Free energy of the spin-1 Ising antiferromagnet in a field on the square lattice with axial second neighbours

The infinite square lattice with axial second neighbours has a site at each integer (x,y). Bonds join sites that differ by (1,0), (0,1) or (2,0). Each site has a spin σ = +1, 0 or −1. The Boltzmann weight has a factor (4/5)^(σᵢσⱼ) for each bond and (4/3)^σᵢ for each site. Z sums these weights on a box of N sites with free boundaries. Bound p = lim (ln Z)/N, which is −βf per site.

Bounds are rounded outwards (lower ones down, upper ones up). Gaps and percentages come from the printed numbers.

Give the states +, 0, − independent probabilities (7/18, 1/3, 5/18) on every site. By Gibbs–Bogoliubov, p is at least any state's entropy plus its mean log weight, here 1.0893 + (1/27) ln(4/5) + (1/9) ln(4/3), so p ≥ 1.1130.

Order the sites by y, then x, and write the weight as a product of one factor W per site, which depends on that site and on a few earlier ones, its shield. Summing over the last site turns its W into a number R(shield), and so on backwards, so each site multiplies Z by between min R and max R. Moving a positive factor from some sites in one W to their translates in another leaves p unchanged, and can make R more even. Site 0 is the origin, and its shield is the first k of 1, 2, … = (−1,0), (−2,0), (0,−1), (2,−1), (1,−1), (3,−1), (4,−1), (5,−1).

With nothing moved, only the sites that interact with site 0 matter.
W = (4/5)^(σ₀σ₁ + σ₀σ₂ + σ₀σ₃) · (4/3)^σ₀. The 27 sums run from R(++−) = 1.0667 + 1 + 0.9375 ≈ 3.004 to R(−−−) = 2.604 + 1 + 0.384 = 3.988.
Hence, rounding outwards, 3.004 ≤ e^p ≤ 3.989, and 1.099 ≤ p ≤ 1.384.

At k = 3, move factors from 1,2 to 0,1; 1 to 0; 2 to 0 and 3 to 0.
W = (4/5)^(σ₀σ₁ + σ₀σ₂ + σ₀σ₃) · (4/3)^σ₀ · (21/20)^(σ₀σ₁ − σ₁σ₂) · (44/45)^(σ₀ − σ₁) · (32/33)^(σ₀ − σ₂) · (34/35)^(σ₀ − σ₃). The 27 sums run from R(−−+) = 1.3590 + 0.9296 + 0.6358 ≈ 2.924 to R(+++) = 0.683 + 1.034 + 1.566 = 3.283.
Hence, rounding outwards, 2.924 ≤ e^p ≤ 3.283, and 1.072 ≤ p ≤ 1.189.

At k = 4, move factors from 1,2 to 0,1; 2,3 to 0,4; 1 to 0; 2 to 0 and 3 to 0.
W = (4/5)^(σ₀σ₁ + σ₀σ₂ + σ₀σ₃) · (4/3)^σ₀ · (28/27)^(σ₀σ₁ − σ₁σ₂) · (39/38)^(−σ₀ + σ₀σ₄ + σ₁ − σ₂σ₃) · (35/36)^(σ₀ − σ₂) · (32/33)^(σ₀ − σ₃). The 81 sums run from R(−−+−) = 1.391 + 0.967 + 0.672 = 3.030 to R(+−++) = 1.142 + 1.095 + 1.050 = 3.287.
Hence, rounding outwards, 3.029 ≤ e^p ≤ 3.288, and 1.108 ≤ p ≤ 1.191.

Next, arbitrary moved factors are optimized for each side separately, the lower one by a local search. The upper bound is then the Markov entropy decomposition, which replaces the entropy per site by that of a site given its shield. Gaps are relative to Δ = p − 1.0986, the gain over uniformly random states, which is 0.0457 at the midpoint of the best bounds.
k | shield states | p ≥ | p ≤ | gap/Δ | time
3 | 27 | 1.118 | 1.168 | 109% | 0.1 s
4 | 81 | 1.123 | 1.163 | 88% | 0.2 s
5 | 243 | 1.1390 | 1.1488 | 21% | 0.3 s
6 | 729 | 1.1418 | 1.1466 | 11% | 0.8 s
7 | 2,187 | 1.1430 | 1.1454 | 5.3% | 3 s
8 | 6,561 | 1.1435 | 1.1450 | 3.3% | 45 s

Adding (1,−1) at k = 5 divides the gap by 4.1, while adding (2,−1) at k = 4 removes 20% of it. The Bethe approximation, 1.1464, lies 3.1% of Δ above the best upper bound. At k = 5, the upper bound is 1.384 with nothing moved, 1.2136 with one-site factors, 1.1495 with pairs and 1.1488 with triples, as with all factors.

The local distribution that attains the k = 8 upper bound has, uncertified, ⟨σᵢσⱼ⟩ = −0.088 and ⟨σᵢ⟩ = 0.096, against 0.012 and 0.111 in the product state. With the weight (4/3)^(σᵢ) changed to w^(σᵢ), the bounds on p are these.
w | product state ≥ | k = 5 ≥ | k = 5 ≤
11/10 | 1.100 | 1.126 | 1.137
6/5 | 1.104 | 1.1306 | 1.1406
5/4 | 1.107 | 1.1334 | 1.1433
4/3 | 1.113 | 1.1390 | 1.1488
3/2 | 1.127 | 1.1528 | 1.1622
5/3 | 1.144 | 1.1691 | 1.1782
5/2 | 1.244 | 1.2662 | 1.2731